Rydberg blockade on a king's graph with vacancies (24 atoms), at detuning Δ = 3

24 atoms sit on a square grid of spacing 1 (dots are empty):
  1  2  .  .  3  4
  5  6  7  8  9  .
 10  . 11 12 13 14
 15  . 16 17 18 19
 20 21 22 23 24  .
A radius of 1.6 blockades 57 pairs. No such pair may be doubly excited. In units of half the Rabi frequency, H = −Σ σˣᵢ − Δk on the allowed configurations, where k counts excited atoms and Δ = 3. Bound the lowest energy E₀.

Bounds, including those on Hψ/ψ, ⟨k⟩ and the cliques' levels, are rounded outwards (lower ones down, upper ones up). Widths come from the printed bounds.

Keeping the blockade only inside the cliques {1,2,5,6}, {3,4,9}, {7,8,11,12}, {10}, {13,14,18,19}, {15,20,21}, {16,17,22,23}, {24} enlarges the space, which can only lower the energy. Each clique is then a superatom whose drive grows as √size, with lowest level −(3 + √(9 + 4×4))/2 = −4, −(3 + √(9 + 4×3))/2 > −3.792 and −(3 + √(9 + 4×1))/2 > −3.303, so E₀ ≥ −4×4 − 2×3.792 − 2×3.303 = −30.19.

Off-diagonal elements are ≤ 0, so E₀ ≥ min Hψ/ψ for any ψ > 0 (Barta). The N(k) configurations with k excitations leave at most F(k) atoms free to be excited. Take ψ = 1.2ᵏ. Then Hψ/ψ (last column) is lowest for an excited set that leaves the most free:
k | N | such a set | its free atoms | F | −k/1.2 − 3k − 1.2F ≥
0 | 1 | {} | {1…24} | 24 | −28.8
1 | 24 | {4} | {1,2,5,6,7,8,10…24} | 21 | −29.04
2 | 219 | {1,10} | {3,4,7,8,9,11,12,13,14,16…24} | 18 | −29.27
3 | 978 | {1,10,20} | {3,4,7,8,9,11,12,13,14,16,17,18,19,22,23,24} | 16 | −30.7
4 | 2277 | {1,4,10,20} | {7,8,11,12,13,14,16,17,18,19,22,23,24} | 13 | −30.94
5 | 2724 | {1,3,7,10,20} | {13,14,16,17,18,19,22,23,24} | 9 | −29.97
6 | 1555 | {1,4,10,14,20,24} | {7,8,11,12,16,22} | 6 | −30.2
7 | 358 | {1,4,10,14,20,22,24} | {7,8,11,12} | 4 | −31.64
8 | 24 | {1,3,7,10,13,16,20,24} | {} | 0 | −30.67
So this ψ gives E₀ ≥ −31.64. From above, ψ = 4.1ᵏ weights the rows by N×16.81ᵏ, mostly k = 5 (1.1%), k = 6 (10.7%), k = 7 (41.4%) and k = 8 (46.7%). The unrounded weights give ⟨k⟩ ≥ 7.335, so E₀ ≤ −(3 + 2/4.1)⟨k⟩ ≤ −25.58.

Now let ψ be any function of k. Barta gives E₀ ≥ −30.83 if every ratio r(k) = ψ(k+1)/ψ(k) has F(k)r(k) ≤ 30.83 − 3k − k/r(k−1). Rounding each down:
  r(0) = 30.83/24 → 1.284
  r(1) = (30.83 − 3 − 1/1.284)/21 → 1.288
  r(2) = (30.83 − 6 − 2/1.288)/18 → 1.293
  r(3) = (30.83 − 9 − 3/1.293)/16 → 1.219
  r(4) = (30.83 − 12 − 4/1.219)/13 → 1.196
  r(5) = (30.83 − 15 − 5/1.196)/9 → 1.294
  r(6) = (30.83 − 18 − 6/1.294)/6 → 1.365
  r(7) = (30.83 − 21 − 7/1.365)/4 → 1.175
and finally 30.83 − 24 − 8/1.175 ≈ 0.021 ≥ 0. This is a tridiagonal eigenproblem with squared off-diagonals (k+1)F(k) = 24, 42, 54, 64, 65, 54, 42, 32. Rayleigh's upper bound replaces F(k) by its mean (k+1)N(k+1)/N(k), giving 24, 2²×219/24 ≈ 36.5, 3²×978/219 ≈ 40.2, 4²×2277/978 ≈ 37.3, 5²×2724/2277 ≈ 29.9, 6²×1555/2724 ≈ 20.6, 7²×358/1555 ≈ 11.3, 8²×24/358 ≈ 4.29.

Barta's and Rayleigh's bounds, each optimized separately, with parameters counted after symmetry and widths relative to the 3.5951 that driving provably gains below −24:
  ψ(k), from the two tridiagonal eigenvalues (8 parameters): [−30.8226, −25.7067], 142%
  a factor per excited atom (24 parameters, 0.2 s): [−28.7876, −27.5243], 35%
  × a function of k (31 parameters, 0.5 s): [−28.5125, −27.5258], 27%
  × a factor per free atom (52 parameters, 5 s): [−27.7918, −27.5874], 5.7%
  × pair factors at distance 2 in the blockade graph (114 parameters, 38 s): [−27.7192, −27.5893], 3.6%
  eigenvector (all 8160 configurations): [−27.5952, −27.5951]

Eigenvectors also give E₀ ≥ −25.8456 at Δ = 2.75 and −29.3736 at 3.25. By concavity in Δ, the ground state's ⟨k⟩ lies between 4(27.5951 − 25.8456) = 6.998 and 4(29.3736 − 27.5951) = 7.114.